Anticommuting sets for a compass model on a pentagon

Each site has a spin ½ with Pauli matrices X, Y, Z, and a string is a product of these. Enclose the lowest eigenvalue E₀ of
  (a) H = Y₁Y₂ + Z₁Z₅ + X₂X₃ + Z₃Z₄ + X₄X₅
  (b) H = 2Z₁Z₂ + 2X₁X₅ + 2Y₂Y₃ + 3X₃X₄ + 2Z₄Z₅
  (c) H = Z₁Z₂ + X₁X₅ − 3X₂X₃ + Z₃Z₄ − 3Y₄Y₅

Bounds are rounded outwards (lower ones down, upper ones up). Percentages come from the rounded numbers as printed.

(a) Giving each term its own lowest eigenvalue, E₀ ≥ −5. These terms anticommute:
  Y₁Y₂ with Z₁Z₅, X₂X₃
  Z₁Z₅ with X₄X₅
  X₂X₃ with Z₃Z₄
  Z₃Z₄ with X₄X₅
A sum Σ aP of mutually anticommuting strings squares to Σ a², so it is at least −√(Σ a²). Splitting the terms into such groups,
  X₂X₃ + Z₃Z₄ ≥ −√(1 + 1) = −√2
  X₄X₅ + Z₁Z₅ ≥ −√(1 + 1) = −√2
  Y₁Y₂ ≥ −1
and E₀ ≥ −1 − 2√2 ≥ −3.8285.

Putting a = ⟨P⟩ gives Σ⟨P⟩² ≤ 1 on any such set. These inequalities can be added with weights, even where the sets overlap. The weighted sets
  1 × {Y₁Y₂, X₂X₃}
  1 × {X₂X₃, Z₃Z₄}
  1 × {Z₃Z₄, X₄X₅}
  1 × {Y₁Y₂, Z₁Z₅}
  1 × {Z₁Z₅, X₄X₅}
add up to 2⟨Y₁Y₂⟩² + 2⟨Z₁Z₅⟩² + 2⟨X₂X₃⟩² + 2⟨Z₃Z₄⟩² + 2⟨X₄X₅⟩² ≤ 5. By Cauchy–Schwarz, with each squared coupling divided by its coefficient in that sum,
  ⟨H⟩² ≤ 5·(1/2 + 1/2 + 1/2 + 1/2 + 1/2) = 25/2,
so E₀ ≥ −5√2/2 ≥ −3.5356.

For an upper bound, take these blocks side by side (unnormalized, with Z = 1 on ↑):
  3|↑↑⟩ + 3|↑↓⟩ − |↓↑⟩ + |↓↓⟩ on sites 1 and 2, with ⟨Z₁⟩ = ⟨X₂⟩ = 4/5, ⟨Y₁Y₂⟩ = −3/5
  2|↑↑↑⟩ − 6|↑↓↓⟩ − 2|↓↑↑⟩ − |↓↑↓⟩ + 3|↓↓↓⟩ on sites 3, 4 and 5, with ⟨X₃⟩ = −22/27, ⟨Z₅⟩ = −19/27, ⟨Z₃Z₄⟩ = −14/27, ⟨X₄X₅⟩ = −2/3
A term's mean is the product of its parts' means in the blocks. This gives ⟨H⟩ = −3/5 + (4/5)·(−19/27) + (4/5)·(−22/27) − 14/27 − 2/3 = −3.

Hence −3.5356 ≤ E₀ ≤ −3, a gap of 18% of the trial energy's depth below the spectrum's mean (at 0). Numerically (uncertified) E₀ ≈ −3.0777, so the lower bound has 85% of the slack.

(b) Term by term, E₀ ≥ −11. These terms anticommute:
  Z₁Z₂ with X₁X₅, Y₂Y₃
  X₁X₅ with Z₄Z₅
  Y₂Y₃ with X₃X₄
  X₃X₄ with Z₄Z₅
Grouping the terms,
  2Y₂Y₃ + 3X₃X₄ ≥ −√(4 + 9) = −√13
  2X₁X₅ + 2Z₄Z₅ ≥ −√(4 + 4) = −2√2
  2Z₁Z₂ ≥ −2
and E₀ ≥ −2 − 2√2 − √13 ≥ −8.4340.

The weighted sets
  1 × {Z₁Z₂, Y₂Y₃}
  3 × {Y₂Y₃, X₃X₄}
  3 × {Z₁Z₂, X₁X₅}
  3 × {X₃X₄, Z₄Z₅}
  1 × {X₁X₅, Z₄Z₅}
add up to 4⟨Z₁Z₂⟩² + 4⟨X₁X₅⟩² + 4⟨Y₂Y₃⟩² + 6⟨X₃X₄⟩² + 4⟨Z₄Z₅⟩² ≤ 11. By Cauchy–Schwarz,
  ⟨H⟩² ≤ 11·(4/4 + 4/4 + 4/4 + 9/6 + 4/4) = 121/2,
so E₀ ≥ −11√2/2 ≥ −7.7782.

For an upper bound, take these blocks side by side:
  3|↑↑⟩ − |↓↓⟩ on sites 1 and 5, with ⟨Z₁⟩ = ⟨Z₅⟩ = 4/5, ⟨X₁X₅⟩ = −3/5
  |↑↑↓⟩ + 2|↑↓↓⟩ − |↓↑↑⟩ − 6|↓↑↓⟩ + 3|↓↓↑⟩ + 2|↓↓↓⟩ on sites 2, 3 and 4, with ⟨Z₂⟩ = −9/11, ⟨Z₄⟩ = −7/11, ⟨Y₂Y₃⟩ = −28/55, ⟨X₃X₄⟩ = −8/11
This gives ⟨H⟩ = 2·(4/5)·(−9/11) + 2·(−3/5) + 2·(−28/55) + 3·(−8/11) + 2·(−7/11)·(4/5) = −74/11 ≤ −6.7272.

Hence −7.7782 ≤ E₀ ≤ −6.7272, a gap of 16% of the trial energy's depth below the spectrum's mean (at 0). Numerically E₀ ≈ −6.8490, so the lower bound has 88% of the slack.

(c) Term by term, E₀ ≥ −9. These terms anticommute:
  Z₁Z₂ with X₁X₅, X₂X₃
  X₁X₅ with Y₄Y₅
  X₂X₃ with Z₃Z₄
  Z₃Z₄ with Y₄Y₅
Grouping the terms,
  −3X₂X₃ + Z₃Z₄ ≥ −√(9 + 1) = −√10
  X₁X₅ − 3Y₄Y₅ ≥ −√(1 + 9) = −√10
  Z₁Z₂ ≥ −1
and E₀ ≥ −1 − 2√10 ≥ −7.3246.

The weighted sets
  2 × {Z₁Z₂, X₂X₃}
  1 × {X₂X₃, Z₃Z₄}
  1 × {Z₃Z₄, Y₄Y₅}
  2 × {X₁X₅, Y₄Y₅}
add up to 2⟨Z₁Z₂⟩² + 2⟨X₁X₅⟩² + 3⟨X₂X₃⟩² + 2⟨Z₃Z₄⟩² + 3⟨Y₄Y₅⟩² ≤ 6. By Cauchy–Schwarz,
  ⟨H⟩² ≤ 6·(1/2 + 1/2 + 9/3 + 1/2 + 9/3) = 45,
so E₀ ≥ −3√5 ≥ −6.7083.

For an upper bound, start from the uniform mixture with X₂X₃ = Y₄Y₅ = 1. With c = cos θ and s = sin θ, U = exp(iθG/2) has U†PU = cP + i·sPG if P anticommutes with G. Apply U in turn for
  G = X₁Y₄Z₅, c₁ = 24/25, s₁ = −7/25
  G = Z₁Y₂X₃, c₂ = 24/25, s₂ = −7/25
  G = Z₃X₄Y₅, c₃ = 40/41, s₃ = 9/41
Only products of the fixed strings have nonzero means in the starting state, so ⟨Z₁Z₂⟩ = s₂ = −7/25, ⟨X₁X₅⟩ = s₁c₂c₃ = −1344/5125, ⟨X₂X₃⟩ = c₂c₃ = 192/205, ⟨Z₃Z₄⟩ = −c₁s₃ = −216/1025, ⟨Y₄Y₅⟩ = c₁c₃ = 192/205. This gives ⟨H⟩ = −7/25 − 1344/5125 − 3·(192/205) − 216/1025 − 3·(192/205) ≤ −6.3724.

Hence −6.7083 ≤ E₀ ≤ −6.3724, a gap of 5.3% of the trial energy's depth below the spectrum's mean (at 0). Numerically E₀ ≈ −6.4109, so the lower bound has 89% of the slack.